The lowest band of an electron near a hard edge in a reversing magnetic field

H = −∂²/∂x² + (−i∂/∂y − A(x))² acts in the continuum half-plane, with ψ = 0 at x = 0. The field B = A′ is −1 for 0 < x < 0.5, 0 for 0.5 < x < 1.5 and 1 for x > 1.5, and A(0) = 0. Enclose E, the bottom of the spectrum.

Bounds are rounded outwards (lower ones down, upper ones up), and the least values of G and the parabolas' minima are rounded down. Gaps come from the printed numbers.

Here A = −x, −0.5 and x − 2 in turn. For ψ = e^(iky)f(x), the potential for f is (A − k)², with lowest level E(k). The commutator of the two velocities gives H ≥ B ≥ −1. Keeping some kinetic energy, H ≥ −0.51∂²/∂x² + 0.7B, a potential with steps −0.7, 0 and 0.7 whose spectrum starts above 0.668.

From above, take f = 4x − x² on 0 < x < 4, and 0 elsewhere.
x | ∫f² | ∫f′² | ∫Af² | ∫A²f²
0 to 0.5 | 263/480 | 37/6 | −389/1920 | 1079/13440
0.5 to 1.5 | 2123/240 | 13/3 | −2123/480 | 2123/960
1.5 to 4 | 2375/96 | 65/6 | 1125/128 | 27875/2688
The best k is ⟨A⟩ ≈ 0.1220, with energy 0.6250 + 0.3710 − 0.0149, so E ≤ 0.982.

At k = 0.1, for any continuous F, expanding ∫(f′ + Ff)² ≥ 0 bounds E(k) by the least of G = F′ − F² + (A − 0.1)².
x | F | G | least
0 to 0.25 | −2 + 4.6x | 0.61 + 18.6x − 20.16x² | 0.610
0.25 to 0.5 | −1.15 + 1.2x | −0.1125 + 2.96x − 0.44x² | 0.600
0.5 to 0.75 | −0.83 + 0.56x | 0.2311 + 0.9296x − 0.3136x² | 0.617
0.75 to 1 | −0.71 + 0.4x | 0.2559 + 0.568x − 0.16x² | 0.591
1 to 1.25 | −0.63 + 0.32x | 0.2831 + 0.4032x − 0.1024x² | 0.583
1.25 to 1.5 | −0.58 + 0.28x | 0.3036 + 0.3248x − 0.0784x² | 0.587
1.5 to 1.75 | −0.88 + 0.48x | 4.1156 − 3.3552x + 0.7696x² | 0.600
1.75 to 2 | −1.09 + 0.6x | 3.8219 − 2.892x + 0.64x² | 0.597
2 to 2.25 | −1.17 + 0.64x | 3.6811 − 2.7024x + 0.5904x² | 0.589
2.25 to 2.5 | −1.17 + 0.64x | 3.6811 − 2.7024x + 0.5904x² | 0.588
2.5 to 2.75 | −1.17 + 0.64x | 3.6811 − 2.7024x + 0.5904x² | 0.615
2.75 to 3 | −0.84 + 0.52x | 4.2244 − 3.3264x + 0.7296x² | 0.594
3 to 3.25 | −0.24 + 0.32x | 4.6724 − 4.0464x + 0.8976x² | 0.611
3.25 to 3.5 | 1.06 − 0.08x | 3.2064 − 4.0304x + 0.9936x² | 0.602
above 3.5 | −2.72 + x | −1.9884 + 1.24x | 2.351
So E(0.1) ≥ 0.583, against an uncertified estimate of 0.881. That is weaker than the commutator bound.

Outside −3 ≤ k ≤ 2.5, |A − k| ≥ 2.5 for 0 ≤ x ≤ 1.5. Any zero of A − k then has 2.5 magnetic lengths of uniform field on each side. Cut out with Neumann ends, that oscillator starts above 0.98|B|, and the potential is higher everywhere else, so E(k) ≥ 0.98. In between, E(k) − k² is a minimum of functions linear in k, so it's concave and lies above its chords. Fine step potentials bound E(k) at each node:
k | E(k) ≥ | parabola below E back to the last node (rounded) | its minimum
−3 | 8.106 | – | –
−0.6 | 1.115 | k² + 0.6871k + 1.1673 | 1.115 at −0.6
−0.1 | 0.892 | k² + 0.2540k + 0.9074 | 0.891 at −0.13
0 | 0.882 | k² + 0.8820 | 0.882 at 0
0.07 | 0.880 | k² − 0.0986k + 0.8820 | 0.879 at 0.049
0.13 | 0.881 | k² − 0.1833k + 0.8879 | 0.879 at 0.092
0.3 | 0.895 | k² − 0.3476k + 0.9093 | 0.879 at 0.17
0.6 | 0.937 | k² − 0.7600k + 1.0330 | 0.888 at 0.38
0.9 | 0.972 | k² − 1.3833k + 1.4070 | 0.928 at 0.69
1.2 | 0.990 | k² − 2.0400k + 1.9980 | 0.957 at 1.02
1.8 | 0.999 | k² − 2.9850k + 3.1320 | 0.904 at 1.49
2.1 | 0.999 | k² − 3.9000k + 4.7790 | 0.976 at 1.95
2.5 | 0.999 | k² − 4.6000k + 6.2490 | 0.959 at 2.30
The weakest stretch, 0.13 to 0.3, gives E ≥ 0.879.

Finite elements at k = 0.072 give E ≤ 0.880375. Adding nodes where the bound is weakest, with each E(k) bounded to five places:
nodes | weakest k | lower | gap/max abs(B) | seconds
2 | 0.40 | −3.5 | 4.4 | 0.5
4 | 1.85 | 0.57 | 0.31 | 0.8
7 | 0.25 | 0.817 | 0.063 | 1
11 | 2.15 | 0.8771 | 0.0033 | 2
16 | 0.08 | 0.880277 | 9.8e-5 | 2
17 | 0.06 | 0.880299 | 7.6e-5 | 3
With 17 nodes, the parabolas stay above the unrounded upper bound outside [0.05, 0.09], so any minimizing k lies there.

At k = 0.072, ⟨x⟩ ≈ 1.96, ⟨(A − k)²⟩ ≈ 0.323 and E″ ≈ 0.71, and the regions hold 0.0128, 0.2600 and 0.7272 of the state (uncertified). The band dips at least 0.119 below the bulk Landau level 1.